Slowest relaxation of a stirred mixture of 4 species

N particles react by
2A ⇌ A + D, k = 4 forward, 6 back
2A ⇌ B + C, k = 1 forward, 3 back
2A ⇌ 2D, k = 12 forward, 27 back
A + B ⇌ A + C, k = 9 forward, 3 back
A + B ⇌ 2C, k = 6 forward, 2 back
2B ⇌ B + D, k = 2 forward, 1 back
C + D ⇌ 2D, k = 2 forward, 3 back
at rates k·nn′/N, or k·n(n − 1)/N for like reactants. Bound the master equation's least nonzero decay rate Δ, over all compositions, as N → ∞.

All bounds are rounded outwards (lower ones down, upper ones up). The percentage width comes from the printed bounds.

Write dp/dt = −Hp/N. Detailed balance holds at A:B:C:D = 3:1:3:2, so H is similar to a sum of positive terms hᵢⱼ, one for each pair of particles. Two particles: H = [[34,−6,−3,0,−54], [−8,6,0,0,0], [−2,0,3,0,0], [0,0,0,2,−6], [−24,0,0,−2,60]] on AA,AD,BC,CD,DD; H = [[15,−3,−4], [−9,3,0], [−6,0,4]] on AB,AC,CC; H = [[4,−1], [−4,1]] on BB,BD. So a pair term has norm at most 85.596.

Upper bounds. The fractions obey a′ = −30a² − 6ab + 6ad + 6bc + 2c² + 54d², b′ = a² − 15ab + 3ac − 2b² − 3bc + bd + 2c², c′ = a² + 21ab − 3ac − 3bc − 4c² − 2cd + 3d², d′ = 28a² − 6ad + 2b² − bd + 2cd − 57d². Near an equilibrium, linear observables are eigenfunctions up to an error of order 1/√N, so each nonzero eigenvalue x of the linearized dynamics is at least Δ. Its matrix is minus the Jacobian. For example, by composition A:B:C:D,
3:1:3:2 has [[174,0,−18,−234], [0,56,−18,−1], [−18,−54,40,−6], [−156,−2,−4,241]]/9, x(27x³ − 1533x² + 15396x − 33748) = 0, so Δ ≤ 3.093.

Lower bounds. H² sums products of pair terms that coincide (≥ 0), share one particle (T) or are disjoint (R ≥ 0). If T + tR ≥ κH for n particles and some fixed t, averaging over the n-subsets of N particles gives T + tR(n − 3)/(N − 3) ≥ κH(N − 2)/(n − 2). For large N the left side is at most H², so Δ ≥ κ/(n − 2).

Lower bounds on Δ as n grows. Knabe's version uses only the n-particle gap ε and the pair term's norm, and the other columns are κ/(n − 2):
n | largest matrix | gap ε of H ≥ | Knabe (ε − 85.596)/(n − 2) | t = 0 | t = 1 | t = 100 | seconds
3 | 20 | 3.098 | none | fails (≈ −21) | fails (≈ −21) | fails (≈ −21) | 0.03
4 | 35 | 7.762 | none | fails (≈ −12) | fails (≈ −8.6) | 2.00 | 0.04
5 | 56 | 11.51 | none | fails (≈ −7.6) | fails (≈ −3.0) | 3.000 | 0.03
7 | 120 | 18.02 | none | fails (≈ −3.3) | 2.07 | 3.066 | 0.08
10 | 286 | 27.39 | none | fails (≈ −0.24) | 2.61 | 3.079 | 0.4

So 3.079 ≤ Δ ≤ 3.093, a width of 0.45% of the upper bound. A worst state (uncertified) at n = 10, t = 100 has mean composition 32:13:33:22%, against 33:11:33:22% (100% in all before rounding) for the best equilibrium above.